Weighted cluster bounds for the attractive Hubbard model on the zigzag ladder at n = 1

Spin-½ electrons move on an infinite one-dimensional lattice. The bonds are of two types:
  α (first neighbours): j–(j+1), with t = 1
  β (second neighbours): j–(j+2), with t = 0.8
Each site has four bonds.

  H = −Σ_bonds t T_ij + Σ_sites U d_i,

with T_ij = Σ_σ (c†_iσ c_jσ + h.c.), n_i = n_i↑ + n_i↓ and d_i = n_i↑ n_i↓. Here U = −4. There is n = 1 electron per site, and e is the ground-state energy per site. How well do clusters of 2 to 8 sites, and stars, bound e from below?

Bounds are rounded outwards (lower ones down, upper ones up), and levels are rounded down unless marked “about”. Unless stated otherwise, gaps and percentages come from the printed numbers.

Single bonds. Sharing each site's terms equally among its bonds writes H as a sum of two-site operators h.
  α, 1 per cell: h = −T_12 − (d_1 + d_2). Its covalent and even ionic singlets form [[0, −2], [−2, −1]]. With N = 0 to 4 electrons the lowest levels are 0, −1, −0.5 − 0.5√17 ≥ −2.5616, −2 and −2.
  β, 1 per cell: h = −0.8 T_12 − (d_1 + d_2). Its covalent and even ionic singlets form [[0, −1.6], [−1.6, −1]]. The levels are 0, −0.8, −0.5 − 0.1√281 ≥ −2.1764, −1.8 and −2.
The minima add, so e ≥ −2.5616 − 2.1764 = −4.7380.

Stars. Give each site its own terms, with μ = −2, and half of each of its bonds. Its neighbours then enter through a single orbital 2, with hopping ½√(Σt²).
  Σt² = 2 × 1² + 2 × 0.8², so h = −√0.82 T_12 − 4 d_1 + 2 n_1, with lowest levels 0, 1 − 0.1√182 ≥ −0.3491, 1 − 0.2√107 ≥ −1.0689, 1 − 0.1√182 ≥ −0.3491 and 0 for N = 0 to 4.
So e ≥ −1.0689 − 2 = −3.0689.

Upper bounds come from trial states. Uncorrelated sites, filled at random so as to minimize just the on-site terms, have energy −2. A BCS state (on-site pair amplitudes up to 0.37) gives e ≤ −2.6652. Matrix-product states of bond dimension 16, 40 and 100 give e ≤ −2.6986, −2.7168 and −2.7199. A gap is the distance from a lower bound to −2.7199, relative to the energy −2 + 2.7199 = 0.7199 gained over the uncorrelated sites.

Anderson's clusters. Averaging a ground state over the lattice's symmetries keeps its energy and gives equivalent terms equal means. So if a cluster operator h has the same total coefficient, for each type of term, as one cell of H − μ Σ n_i, then e − μ = ⟨h⟩, which is at least the lowest level λ of h over all sectors of particle number and Sᶻ. Each bound has its own best μ, and a cluster's means refer to a mixture of the lowest states of h with the right density. The table gives the lower bound on e when each total is shared equally, and when the shares are optimized.
row | sites | shape | bonds | largest sector | equal weights | optimized | gap | seconds
(a) | 0 1 2 | triangle | 2α 1β | 9 | −3.3777 | −3.2635 | 76% | <0.1
(b) | 0 1 2 3 | two triangles | 3α 2β | 36 | −3.1724 | −3.0488 | 46% | <0.1
(c) | 0 1 2 3 4 | three triangles | 4α 3β | 100 | −3.0080 | −2.8999 | 25% | 0.1
(d) | 0 1 2 3 4 5 | four triangles | 5α 4β | 400 | −2.9257 | −2.8353 | 16% | 0.3
(e) | 0 1 2 3 4 5 6 | five triangles | 6α 5β | 1225 | −2.8923 | −2.7933 | 10% | 1
(f) | 0 1 2 3 4 5 6 7 | six triangles | 7α 6β | 4900 | −2.8800 | −2.7770 | 7.9% | 8
Optimized, (d) with 6 sites beats every equal-weight row.

Number the sites as listed, from 1. Row (a) has bonds α 12 23, β 13. Its optimized weights, at μ = −0.79, round to
  h = −(T_12 + T_23)/2 − 0.8 T_13 − 4.23(d_1 + d_3)/2 + 0.23 d_2 + 1.21(n_1 + n_3)/2 − 0.42 n_2.
With 0, 1, 2, … electrons the lowest levels are about 0.00, −1.02, −2.471, −2.474, −2.476, −2.444, −2.42. The proved minimum gives e ≥ −2.4762 − 0.79 = −3.2662. A separate certificate, not shown, has less rounded coefficients, and its own minimum over all particle numbers gives −3.2635.

Row (c) has bonds α 12 23 34 45, β 13 24 35. Its optimized weights, at μ = −1.62, round to
  h = −0.28(T_12 + T_45)/2 − 0.72(T_23 + T_34)/2 − 0.5(T_13 + T_35)/2 − 0.3 T_24 − 0.21(d_1 + d_5)/2 − 1.7(d_2 + d_4)/2 − 2.09 d_3 + 0.12(n_1 + n_5)/2 + 0.64(n_2 + n_4)/2 + 0.86 n_3.
The levels are about 0.00, −0.40, −1.21, −1.20, −1.280, −1.21, −1.280, −1.07, −1.04, −0.81, −0.76. The proved minimum gives e ≥ −1.2801 − 1.62 = −2.9001. A separate certificate with less rounded coefficients gives −2.8999.

Row (d) has bonds α 12 23 34 45 56, β 13 24 35 46. Its optimized weights, at μ = −1.53, round to
  h = −0.18(T_12 + T_56)/2 − 0.49(T_23 + T_45)/2 − 0.33 T_34 − 0.3(T_13 + T_46)/2 − 0.5(T_24 + T_35)/2 − 0.02(d_1 + d_6)/2 − 0.99(d_2 + d_5)/2 − 2.99(d_3 + d_4)/2 − 0.06(n_1 + n_6)/2 + 0.39(n_2 + n_5)/2 + 1.2(n_3 + n_4)/2.
The levels are about 0.00, −0.35, −1.05, −1.16, −1.293, −1.289, −1.306, −1.298, −1.305, −1.17, −1.15, −0.96, −0.94. The proved minimum gives e ≥ −1.3056 − 1.53 = −2.8356. A separate certificate with less rounded coefficients gives −2.8353.

Row (e) has bonds α 12 23 34 45 56 67, β 13 24 35 46 57. In its certificate, at μ = −1.52, h is the sum over rows of the coefficient times the average of the operators.
operators | equal share | mean at equal shares (uncertified) | optimized coefficient, rounded
T_ij on α bonds, total −1:
  T_12, T_67 | 1/3 | 0.91 | −0.11
  T_23, T_56 | 1/3 | 0.73 | −0.33
  T_34, T_45 | 1/3 | 0.75 | −0.56
T_ij on β bonds, total −0.8:
  T_13, T_57 | 2/5 | 0.74 | −0.21
  T_24, T_46 | 2/5 | 0.68 | −0.34
  T_35 | 1/5 | 0.66 | −0.25
d_i, total −4:
  d_1, d_7 | 2/7 | 0.59 | −0.05
  d_2, d_6 | 2/7 | 0.30 | −0.54
  d_3, d_5 | 2/7 | 0.25 | −2.17
  d_4 | 1/7 | 0.41 | −1.24
n_i, total 1.52:
  n_1, n_7 | 2/7 | 1.37 | 0
  n_2, n_6 | 2/7 | 0.82 | 0.17
  n_3, n_5 | 2/7 | 0.76 | 0.86
  n_4 | 1/7 | 1.10 | 0.49
The levels are about 0.00, −0.32, −0.97, −1.06, −1.238, −1.240, −1.271, −1.254, −1.276, −1.249, −1.251, −1.13, −1.13, −0.97, −0.96. The proved minimum gives e ≥ −1.2763 − 1.52 = −2.7963. A separate certificate with less rounded coefficients gives −2.7933. Equal weights let ⟨n_1⟩ exceed ⟨n_3⟩ by 0.61, and the optimum brings both to about 1.00.

Reweighting (e) gains 0.0990, or 57% of its gap at equal weights. By the unrounded bounds of separate runs, reweighting only d_i gives 26% of that gain, only n_i gives 22% and only T_ij gives 3%. Reweighting all but d_i gives 37%, all but n_i gives 52% and all but T_ij gives 30%.

The gap 0.0734 of (e) splits among the terms of H by the difference of their uncertified means:
term | coefficient per site | mean in the bound | in the best trial state | part of the gap
T_ij on α bonds | −1 | 0.701 | 0.718 | −0.017
T_ij on β bonds | −0.8 | 0.705 | 0.528 | 0.142
d_i | −4 | 0.382 | 0.395 | −0.052

Result: −2.7770 ≤ e ≤ −2.7199, a gap of 7.9%. The lower bound comes from row (f), by a separate certificate that is not shown. The best mean-field energy found, −2.6652, is too high by 0.0547 to 0.1118.